Borromean windows of AAABC and its parts, in hollow wells

Particles move in the three-dimensional continuum at zero total momentum, with H = Σkᵢpᵢ² + gΣxᵢⱼ v(rᵢⱼ), p = −i∇ and v(r) = −r exp(−r). Here k = ħ²/2m is 1 for A, 1/5 for B and 1/10 for C, and x is 1.3 for AA, 1 for AB, 0.92 for AC and 0.2 for BC. Like particles are bosons. For AAA, AAB, AAC, ABC, AAAB, AAAC, AABC and AAABC, numbered as written, bound the critical g above which H has negative spectrum. Which can be bound while none of their parts is?

Bounds are rounded outwards (lower ones down, upper ones up), which can only narrow a proved window. The table's ratios come from the printed bounds, and are also rounded outwards.

Counting nodes at zero energy shows that p² + gv first binds at g₀ ∈ [0.67668, 0.67669]. So a pair binds at g₀(kᵢ + kⱼ)/x, which is in [1.0410, 1.0411] for AA, [0.8120, 0.8121] for AB, [0.8090, 0.8091] for AC and [1.0150, 1.0151] for BC.
If the kinetic energy T is at least Σaᵢⱼpᵢⱼ², with each pᵢⱼ conjugate to rᵢⱼ, then H ≥ 0 for g ≤ g₀ min(a/x). The naive shares (kᵢ + kⱼ)/(number of bodies − 1) drop each pair's overall motion, and Hall and Post's (kᵢ + kⱼ)(mᵢ + mⱼ)/Σm do not. Better still, take a simplex with squared edges Dᵢⱼ, put (Dⱼₗ − Dᵢₗ)/2Dᵢⱼ of each spectator's pₗ into pᵢⱼ, match T whenever pᵢ = −pⱼ and the rest vanish, and tune D until a is nearly proportional to x. Shares and their equations are exact rationals, used unrounded, and decimals of a/x are rounded down. In the other direction, a trial state has negative energy above g = ⟨T⟩/⟨−Σxv⟩.

AAA. For AA, the naive a/x = 10/13 gives 0.5205, and Hall and Post's 40/39 gives 0.6940. A Gaussian with ⟨r²⟩ ≈ 32.5 has ⟨T⟩ ≤ 0.2773 and ⟨Σxv⟩ ≤ −0.2711, so its energy is negative from g = 1.0229.

AAB. For AA and AB, the naive a/x = (10/13, 3/5) gives 0.4060, and Hall and Post's (0.4395, 36/35) gives only 0.2974. Edges D₁₂ = 36 and D₁₃ = 25 give p₁₂ = (p₁ − p₂)/2 and p₁₃ = (p₁ − p₃)/2 − (11/50)p₂. Matching needs
a₁₂ + (648/625) a₁₃ = 2
(1/4) a₁₂ + (674/625) a₁₃ = 6/5
so T = (713/640) p₁₂² + (875/1024) (p₁₃² + p₂₃²). Now a/x ≥ (0.8569, 0.8544), and nothing binds up to 0.5781. A Gaussian with ⟨r²⟩ ≈ (41.1, 29.3) has ⟨T⟩ ≤ 0.1924 and ⟨Σxv⟩ ≤ −0.2247, so its energy is negative from g = 0.8563.

AAC. For AA and AC, the naive a/x = (10/13, 0.5978) gives 0.4045, and Hall and Post's (10/39, 1.096) gives only 0.1735. Edges D₁₂ = 38 and D₁₃ = 25 give p₁₂ = (p₁ − p₂)/2 and p₁₃ = (p₁ − p₃)/2 − (13/50)p₂. Matching needs
a₁₂ + 1.1552 a₁₃ = 2
(1/4) a₁₂ + 1.0576 a₁₃ = 1.1
so T ≈ 1.098 p₁₂² + 0.7804 (p₁₃² + p₂₃²). Now a/x ≥ (0.8449, 0.8483), and nothing binds up to 0.5717. A Gaussian with ⟨r²⟩ ≈ (42.5, 28.8) has ⟨T⟩ ≤ 0.1803 and ⟨Σxv⟩ ≤ −0.2123, so its energy is negative from g = 0.8493.

ABC. For AB, AC and BC, the naive a/x = (3/5, 0.5978, 3/4) gives 0.4045, and Hall and Post's (9/20, 0.8220, 45/32) gives only 0.3045. Edges D₁₂ = 59, D₁₃ = 55 and D₂₃ = 35 give p₁₂ = (p₁ − p₂)/2 − (10/59)p₃, p₁₃ = (p₁ − p₃)/2 − (12/55)p₂ and p₂₃ = (p₂ − p₃)/2 − (2/35)p₁. Matching needs
a₁₂ + 0.5158 a₁₃ + 0.3104 a₂₃ ≈ 1.2
0.4482 a₁₂ + a₁₃ + 0.1961 a₂₃ ≈ 1.1
0.1092 a₁₂ + 0.0794 a₁₃ + a₂₃ ≈ 0.3
so T ≈ 0.7800 p₁₂² + 0.7195 p₁₃² + 0.1577 p₂₃². Now a/x ≥ (0.7799, 0.7820, 0.7882), and nothing binds up to 0.5277. A Gaussian with ⟨r²⟩ ≈ (35.6, 33.4, 22.5) has ⟨T⟩ ≤ 0.1136 and ⟨Σxv⟩ ≤ −0.1451, so its energy is negative from g = 0.7830.

AAAB. For AA and AB, the naive a/x = (20/39, 2/5) gives 0.2706, and Hall and Post's (5/13, 9/10) gives only 0.2602. Edges D₁₂ = 29 and D₁₄ = 20 give p₁₂ = (p₁ − p₂)/2 and p₁₄ = (p₁ − p₄)/2 − (9/40)(p₂ + p₃). Matching needs
(3/2) a₁₂ + 1.0513 a₁₄ ≈ 2
(1/2) a₁₂ + 1.1513 a₁₄ ≈ 1.2
so T ≈ 0.8666 (p₁₂² + p₁₃² + p₂₃²) + 0.6660 (p₁₄² + p₂₄² + p₃₄²). Now a/x ≥ (0.6666, 0.6659), and nothing binds up to 0.4506. A Gaussian with ⟨r²⟩ ≈ (39.0, 27.6) has ⟨T⟩ ≤ 0.3128 and ⟨Σxv⟩ ≤ −0.4686, so its energy is negative from g = 0.6676.

AAAC. For AA and AC, the naive a/x = (20/39, 0.3985) gives 0.2696, and Hall and Post's (0.2366, 1.011) gives only 0.1601. Edges D₁₂ = 43 and D₁₄ = 28 give p₁₂ = (p₁ − p₂)/2 and p₁₄ = (p₁ − p₄)/2 − (15/56)(p₂ + p₃). Matching needs
(3/2) a₁₂ + 1.1792 a₁₄ ≈ 2
(1/2) a₁₂ + 1.1078 a₁₄ ≈ 1.1
so T ≈ 0.8567 (p₁₂² + p₁₃² + p₂₃²) + 0.6063 (p₁₄² + p₂₄² + p₃₄²). Now a/x ≥ (0.6589, 0.6590), and nothing binds up to 0.4458. A Gaussian with ⟨r²⟩ ≈ (40.1, 26.9) has ⟨T⟩ ≤ 0.2967 and ⟨Σxv⟩ ≤ −0.4487, so its energy is negative from g = 0.6613.

AABC. For AA, AB, AC and BC, the naive a/x = (20/39, 2/5, 0.3985, 1/2) gives 0.2696, and Hall and Post's (0.1809, 0.4235, 0.7736, 45/34) gives only 0.1224. Edges D₁₂ = 191, D₁₃ = 136, D₁₄ = 127 and D₃₄ = 73 give p₁₂ = (p₁ − p₂)/2, p₁₃ = (p₁ − p₃)/2 − (55/272)p₂ − (27/136)p₄, p₁₄ = (p₁ − p₄)/2 − (32/127)p₂ − (63/254)p₃ and p₃₄ = (p₃ − p₄)/2 − (9/146)(p₁ + p₂). Matching needs
a₁₂ + 0.9862 a₁₃ + 1.1309 a₁₄ ≈ 2
(1/4) a₁₂ + 1.0887 a₁₃ + 0.5596 a₁₄ + 0.3154 a₃₄ ≈ 1.2
(1/4) a₁₂ + 0.4880 a₁₃ + 1.0615 a₁₄ + 0.1922 a₃₄ ≈ 1.1
0.1818 a₁₃ + 0.1270 a₁₄ + a₃₄ ≈ 0.3
so T ≈ 0.7780 p₁₂² + 0.6044 (p₁₃² + p₂₃²) + 0.5535 (p₁₄² + p₂₄²) + 0.1199 p₃₄². Now a/x ≥ (0.5984, 0.6043, 0.6016, 0.5993), and nothing binds up to 0.4049. A Gaussian with ⟨r²⟩ ≈ (44.8, 32.8, 30.7, 18.8) has ⟨T⟩ ≤ 0.2178 and ⟨Σxv⟩ ≤ −0.3605, so its energy is negative from g = 0.6042.

AAABC. For AA, AB, AC and BC, the naive a/x = (5/13, 3/10, 0.2989, 3/8) gives 0.2022, and Hall and Post's (0.1709, 2/5, 0.7306, 5/4) gives only 0.1156. Edges D₁₂ = 151, D₁₄ = 106, D₁₅ = 99 and D₄₅ = 54 give p₁₂ = (p₁ − p₂)/2, p₁₄ = (p₁ − p₄)/2 − (45/212)(p₂ + p₃ + p₅), p₁₅ = (p₁ − p₅)/2 − (26/99)(p₂ + p₃ + p₄) and p₄₅ = (p₄ − p₅)/2 − (7/108)(p₁ + p₂ + p₃). Matching needs
(3/2) a₁₂ + 1.0146 a₁₄ + 1.1632 a₁₅ ≈ 2
(1/2) a₁₂ + 1.1656 a₁₄ + 0.5816 a₁₅ + 0.3190 a₄₅ ≈ 1.2
(1/2) a₁₂ + 0.5073 a₁₄ + 1.1127 a₁₅ + 0.1894 a₄₅ ≈ 1.1
0.2484 a₁₄ + 0.1690 a₁₅ + a₄₅ ≈ 0.3
so T ≈ 0.6422 (p₁₂² + p₁₃² + p₂₃²) + 0.4998 (p₁₄² + p₂₄² + p₃₄²) + 0.4553 (p₁₅² + p₂₅² + p₃₅²) + 0.09890 p₄₅². Now a/x ≥ (0.4939, 0.4997, 0.4949, 0.4944), and nothing binds up to 0.3342. A Gaussian with ⟨r²⟩ ≈ (42.8, 30.9, 28.9, 16.9) has ⟨T⟩ ≤ 0.3302 and ⟨Σxv⟩ ≤ −0.6626, so its energy is negative from g = 0.4984.

Sums of correlated Gaussians (their number and time in brackets) give upper bounds. The last column is the critical g relative to the g at which one of the cluster's pairs first binds, so it is at most 1.
cluster | critical g ≥ | ≤, small basis | ≤, large basis | ratio
AAA | 0.6940 | 0.8295 (8, 0.4 s) | 0.8285 (32, 4.9 s) | [0.666, 0.796]
AAB | 0.5781 | 0.6935 (8, 0.2 s) | 0.6903 (32, 1.8 s) | [0.711, 0.851]
AAC | 0.5717 | 0.6878 (8, 0.2 s) | 0.6847 (32, 2.0 s) | [0.706, 0.847]
ABC | 0.5277 | 0.6390 (8, 0.2 s) | 0.6331 (32, 1.2 s) | [0.652, 0.783]
AAAB | 0.4506 | 0.5752 (6, 0.4 s) | 0.5714 (28, 7.2 s) | [0.554, 0.704]
AAAC | 0.4458 | 0.5692 (6, 0.3 s) | 0.5656 (28, 6.5 s) | [0.550, 0.700]
AABC | 0.4049 | 0.5185 (10, 0.5 s) | 0.5155 (48, 9.4 s) | [0.500, 0.638]
AAABC | 0.3342 | 0.4413 (6, 0.7 s) | 0.4378 (28, 12 s) | [0.413, 0.542]
AAA is bound with no bound part for 0.8285 < g ≤ 1.0410. AAB is bound with no bound part for 0.6903 < g ≤ 0.8120. AAC is bound with no bound part for 0.6847 < g ≤ 0.8090. ABC is bound with no bound part for 0.6331 < g ≤ 0.8090. AAAB is bound with no bound part for 0.5714 < g ≤ 0.5781. AAAC is bound with no bound part for 0.5656 < g ≤ 0.5717. AABC is bound with no bound part for 0.5155 < g ≤ 0.5277. AAABC has negative spectrum before any pair does, but AABC is only excluded up to 0.4049, so which of them binds first is undecided.